Choosing moments to bound the energy of the anion of tetravinylethylene in the Pariser–Parr–Pople model

The neutral parent is C₁₀H₁₂, with the SMILES C=CC(C=C)=C(C=C)C=C. Its 10 carbons, numbered in that order, have one π orbital each, and the nine bonds are 1–2–3–4–5, 6–7–8, 9–10, 3–6 and 6–9. The Hamiltonian is H = −t Σ hᵢⱼ + U Σ nᵢ↑nᵢ↓ + Σ Vᵢⱼ(nᵢ − 1)(nⱼ − 1), where hᵢⱼ = Σσ (c†ᵢσ cⱼσ + h.c.) hops along a bond. Here t = 2.4 eV and U = 8 eV. The geometry is idealized as flat, with bonds of 1.4 Å and 120° angles; 1–2–3–6, 6–3–4–5, 2–3–6–7, 3–6–7–8 and 3–6–9–10 are trans. The last sum has each pair of atoms once. At r Å apart, Vᵢⱼ is the screened form U/(2√(1 + 0.6117r²)) rounded to 0.01 eV, which at the shortest distances gives 2.70 eV at 1.40 Å, 1.87 eV at 2.42 Å and 1.66 eV at 2.80 Å.

E₀ is the lowest energy of this finite lattice model with 11 π electrons. Which of nine families of constraints raise a lower bound on it most?

Bounds are rounded outwards (lower ones down, upper ones up), and in the table of candidates, shares between 1.5% and 2% are rounded down. Unless stated otherwise, gaps and percentages come from the printed numbers.

The Hückel levels are ±5.208, ±3.555, ±2.400 (twice) and ±0.747 eV, so 11 free electrons leave an open shell, with one in the orbital at 0.747 eV, at a total of −27.87 eV. With the interaction, the best determinant found gives E₀ ≤ −9.6089 eV, and a Lanczos vector of spin 1/2 over 52,920 determinants gives E₀ ≤ −11.5963 eV. Their difference, 1.9874 eV, serves as the correlation energy.

A ground state chosen with total Sᶻ = ½ makes the matrix ⟨A†B⟩ positive semidefinite for A, B in any list of operators, and has ⟨A†(Σnᵢ − 11)⟩ = ⟨A†(Sᶻ − ½)⟩ = 0, so the least ⟨H⟩ under these conditions is a lower bound. The first list has 1, cᵢσ, nᵢ, nᵢ↑nᵢ↓, cᵢ↑cᵢ↓, the spins Sᵢ and their adjoints. Averaging over the four permutations of the atoms that preserve H leaves 183 unknown moments, and the bound is −20.4479 eV. No state has the optimal moments found. They make atom 2 empty, single and double with probabilities p₀ = 0.000, p₁ = 0.936 and p₂ = 0.064, for which Cauchy–Schwarz limits √(⟨h₁₂⟩² + ⟨h₂₃⟩²) to √(8p₁)(√p₀ + √p₂) = 0.69, yet they have √(1.649² + 0.998²) = 1.93.

At atom 3 the equations of motion are
  [c₃↑, H] = −2.4c₂↑ − 2.4c₄↑ − 2.4c₆↑ + 8n₃↓c₃↑ + φc₃↑,
  [n₃↓c₃↑, H] = 8n₃↓c₃↑ + φn₃↓c₃↑ − 2.4(n₃↓c₂↑ − S⁻₃c₂↓ + c†₂↓c₃↑c₃↓) − 2.4(n₃↓c₄↑ − S⁻₃c₄↓ + c†₄↓c₃↑c₃↓) − 2.4(n₃↓c₆↑ − S⁻₃c₆↓ + c†₆↓c₃↑c₃↓),
where φ = 2.7(n₂ − 1) + 2.7(n₄ − 1) + 2.7(n₆ − 1) + 1.87(n₁ − 1) + … is the potential of the other atoms.
They suggest some of these nine candidates, each taken together with adjoints, spin-rotated images and i ↔ j:
- Hubbard operators: nᵢ↓cᵢ↑ on the 10 atoms
- bond hops: c†ᵢσ cⱼσ′ on the 9 bonds
- spin-dressed electrons: Sᶻᵢcⱼ↑ + S⁻ᵢcⱼ↓ on the 9 bonds
- pair-dressed holes: c†ⱼ↓cᵢ↑cᵢ↓ on the 9 bonds
- spin-dressed Hubbard operators: Sᶻᵢ(nⱼ↓ − ½)cⱼ↑ + S⁻ᵢ(nⱼ↑ − ½)cⱼ↓ on the 9 bonds
- distant spin dressings: Sᶻᵢcₖ↑ + S⁻ᵢcₖ↓ on the 10 pairs i, k two bonds apart
- distant charge dressings: nᵢcₖ↑ on the 10 pairs i, k two bonds apart
- two-site density matrices: ρ ⪰ 0 on the 9 bonds
- stationarity conditions: ⟨[H, A†B]⟩ = 0, true of any eigenstate, for A and B of the form cᵢ↑ or nᵢ↓cᵢ↑

Each round tries every candidate left. The table gives the share of the remaining gap that it closes, and the best is kept. A row ends when its family is kept. We stop after six rounds. Figures for sets whose bounds aren't printed use unrounded values.

candidate | round 1 | round 2 | round 3 | round 4 | round 5 | round 6
Hubbard operators | 75% | 20%
bond hops | 84%
spin-dressed electrons | <0.1% | 20% | 35%
pair-dressed holes | 53% | 5% | 12% | 32%
spin-dressed Hubbard operators | <0.1% | 0.1% | 9% | 14% | 9% | 13%
distant spin dressings | <0.1% | 3% | 21% | 16% | 17%
distant charge dressings | 1% | 1% | 7% | 10% | 12% | 13%
two-site density matrices | 48% | 7% | 11% | 12% | 1.8% | 1.9%
stationarity conditions | 0% | 0.3% | 0.1% | <0.1% | <0.1% | <0.1%

round | added | moments | largest block | seconds for the kept set | E₀ ≥ | gap/correlation energy
1 | bond hops | 452 | 19 | 0.7 | −13.0406 | 73%
2 | Hubbard operators | 518 | 19 | 0.8 | −12.7489 | 58%
3 | spin-dressed electrons | 726 | 19 | 1.2 | −12.3407 | 37%
4 | pair-dressed holes | 1052 | 19 | 2.2 | −12.1005 | 25%
5 | distant spin dressings | 1557 | 21 | 6.9 | −12.0173 | 21%
6 | spin-dressed Hubbard operators | 2114 | 26 | 13 | −11.9632 | 18%

The spin-dressed electrons work together with the bond hops: they raise the bound by 0.001 eV in round 1, but by 0.291 eV in round 2. Once the bond hops are in, the gain from Hubbard operators falls from 6.661 eV to 0.2917 eV. Leaving one family out of the final set multiplies its gap by 3.4 (bond hops), 1.79 (Hubbard operators), 1.84 (spin-dressed electrons), 1.40 (pair-dressed holes), 1.25 (distant spin dressings) and 1.15 (spin-dressed Hubbard operators).

Here are some uncertified moments of the optima found, beside the symmetry-averaged trial state's. Some spin correlations are left out.

moment | round 1 | round 2 | round 6 | trial state
⟨n₁⟩ | 1.131 | 1.123 | 1.126 | 1.127
⟨n₂⟩ | 1.071 | 1.075 | 1.057 | 1.048
⟨n₃⟩ | 1.096 | 1.104 | 1.134 | 1.149
⟨n₁↑n₁↓⟩ | 0.196 | 0.188 | 0.205 | 0.210
⟨n₂↑n₂↓⟩ | 0.187 | 0.197 | 0.199 | 0.197
⟨n₃↑n₃↓⟩ | 0.198 | 0.220 | 0.261 | 0.279
⟨h₁₂⟩ | 1.412 | 1.422 | 1.468 | 1.510
⟨h₂₃⟩ | 1.028 | 1.011 | 0.967 | 0.927
⟨h₃₆⟩ | 0.961 | 0.926 | 0.943 | 0.982
⟨S₁·S₂⟩ | – | – | −0.374 | −0.390
⟨S₂·S₃⟩ | – | – | −0.148 | −0.124
⟨S₃·S₆⟩ | – | – | −0.129 | −0.114

With the multipliers checked in interval arithmetic, the families kept give −11.9632 ≤ E₀ ≤ −11.5963 eV. For the plain Hubbard model on the same graph, in units of t, here is the bracket with the first list and Hubbard operators, and the share of it that one more family closes.

model | Hubbard, U = 1t | Hubbard, U = 2t | Hubbard, U = 4t
E₀ ≤ | −8.812 | −6.389 | −2.468
E₀ ≥ | −8.960 | −6.822 | −3.367
bond hops | 14% | 21% | 16%
spin-dressed electrons | 60% | 60% | 58%
pair-dressed holes | 27% | 23% | 17%
spin-dressed Hubbard operators | 18% | 18% | 19%
distant spin dressings | 35% | 33% | 32%
distant charge dressings | 15% | 12% | 9%
two-site density matrices | 18% | 24% | 28%
stationarity conditions | 0.2% | 1% | 2%